Temple and Lehmann bounds for a Song–Lin-type potential for strangeonium in the s wave

In the continuum in three dimensions, H = −2∇² + V(r), in GeV and GeV⁻¹, for two quarks of mass 0.5, with V(r) = −0.6/√r + 0.5√r. Bound the lowest level E with ℓ = 0, using N-term polynomials in r times r e^(−0.4r) or in r² times r e^(−0.05r²) as reduced radial functions. Errors are relative to the kinetic energy.

Bounds are rounded outwards (lower ones down, upper ones up), and Temple's parameter ρ is rounded down. Errors and the gap come from the printed numbers.

Temple's bound, E ≥ ⟨H⟩ − σ²/(ρ − ⟨H⟩) with σ² = ⟨H²⟩ − ⟨H⟩², follows from (H − E)(H − ρ) ≥ 0. It needs a ρ above ⟨H⟩ and no higher than the rest of this sector's spectrum. Interval arithmetic shows V ≥ 1.5908 − 0.00722432/sinh²(0.16r) − 1.452672 sech²(0.16r). That Pöschl–Teller potential, a constant plus 2[α²s(s − 1)/sinh²(αr) − α²b(b + 1) sech²(αr)] with α = 0.16, s = 0.83 and b = 4.85, adds 2[−α²(b − s − 2n)²] to that constant for n nodes. It therefore has its second level at 1.5908 + 2[−(0.16·2.02)²] ≈ 1.3819, so take ρ = 1.38. For reference, node counting gives 0.86558761 < E < 0.86558762, with a kinetic energy near 0.315. The tables give the N-term Ritz upper bound, that state's variance and Temple bound, and Lehmann's lower bound. Brackets give errors from the middle of the node count's interval.

For u = r e^(−0.4r), Hu/u = 1.6/r − 0.6/√r − 0.32 + 0.5√r. ⟨1/r⟩ = 2/5 = 0.4, ⟨1/√r⟩ = 3√5 √π/20 ≈ 0.59449909 and ⟨√r⟩ = 15√5 √π/32 ≈ 1.8578097, so ⟨H⟩ ≈ 0.892205. The square is 2.56/r² − 1.92/r^(3/2) − 0.664/r + 1.984/√r − 0.4976 − 0.32√r + 0.25r, so ⟨H²⟩ ≈ 0.8192 − 0.6088 − 0.2656 + 1.1795 − 0.4976 − 0.5945 + 0.9375 ≈ 0.9697 and σ² ≈ 0.1737. Temple subtracts 0.1737/0.4878 ≈ 0.3561.
With u normalized and ru added, the matrices of 1, H and H² are S ≈ [[1, 3.75], [3.75, 18.75]], H ≈ [[0.892205, 3.34927], [3.34927, 19.983]] and G ≈ [[0.96972, 2.58851], [2.58851, 24.1054]]. From the unrounded entries, Ritz's equation is λ² − 2.47303λ + 1.41042 ≈ 0. Lehmann's bound, the best Temple bound in the span, is the root below ρ of det(G − ρH − λ(H − ρS)), here λ² − 9.12691λ + 7.02802 ≈ 0.
N | Ritz | its σ² | its Temple bound | Lehmann
1 | 0.893 (8.7%) | 0.1737 | 0.536 (105%) | 0.536 (105%)
2 | 0.893 (8.7%) | 0.176 | 0.531 (106%) | 0.849 (5.3%)
3 | 0.8719 (2.0%) | 0.0273 | 0.818 (15%) | 0.8623 (1.0%)
4 | 0.865961 (0.12%) | 0.000582 | 0.86482 (0.24%) | 0.86506 (0.17%)
6 | 0.865659 (0.023%) | 0.000647 | 0.8644 (0.38%) | 0.86533 (0.082%)
8 | 0.8655892 (0.00050%) | 0.000120 | 0.86535 (0.075%) | 0.865491 (0.031%)
At N = 8 (70 ms), the Ritz state's innermost 1% of probability carries 96% of σ², and its outermost 1% carries 1%. The node count's ρ = 1.429 would take Lehmann's bound to 0.865531 (0.018%).

For u = r e^(−0.05r²), Hu/u = −0.6/√r + 0.6 + 0.5√r − 0.02r². ⟨1/√r⟩ ≈ 0.5751434, ⟨√r⟩ ≈ 1.844166 and ⟨r²⟩ = 15, so ⟨H⟩ ≈ 0.876997. The square is 0.36/r − 0.72/√r − 0.24 + 0.6√r + 0.25r + 0.024r^(3/2) − 0.024r² − 0.02r^(5/2) + 0.0004r⁴, so ⟨H²⟩ ≈ 0.1284569 − 0.4141033 − 0.2400000 + 1.1064999 + 0.8920621 + 0.1725430 − 0.3600000 − 0.6454583 + 0.1500000 ≈ 0.790000 and σ² ≈ 0.020876. Temple subtracts 0.020876/0.50300 ≈ 0.04150.
Adding r²u gives S ≈ [[1, 15], [15, 375]], H ≈ [[0.876997, 13.3229], [13.3229, 429.197]] and G ≈ [[0.79, 12.2297], [12.2297, 539.725]]. From the unrounded entries, Ritz's equation is λ² − 2.38923λ + 1.32604 ≈ 0. Lehmann's is λ² − 2.72592λ + 1.57945 ≈ 0.
N | Ritz | its σ² | its Temple bound | Lehmann
1 | 0.877 (3.6%) | 0.0209 | 0.835 (9.7%) | 0.835 (9.7%)
2 | 0.877 (3.6%) | 0.0208 | 0.835 (9.7%) | 0.835 (9.7%)
3 | 0.8683 (0.86%) | 0.0102 | 0.848 (5.6%) | 0.852 (4.3%)
4 | 0.8675 (0.61%) | 0.00854 | 0.850 (4.9%) | 0.852 (4.3%)
6 | 0.86628 (0.22%) | 0.00507 | 0.8564 (2.9%) | 0.8575 (2.6%)
8 | 0.865934 (0.11%) | 0.003514 | 0.8590 (2.1%) | 0.8597 (1.9%)
At N = 8 (80 ms), the Ritz state's innermost 1% of probability carries 60% of σ², and its outermost 1% carries 4%.

With ρ = 1.38, the tables give at best 0.865491 ≤ E ≤ 0.8655892, a gap of 0.031%.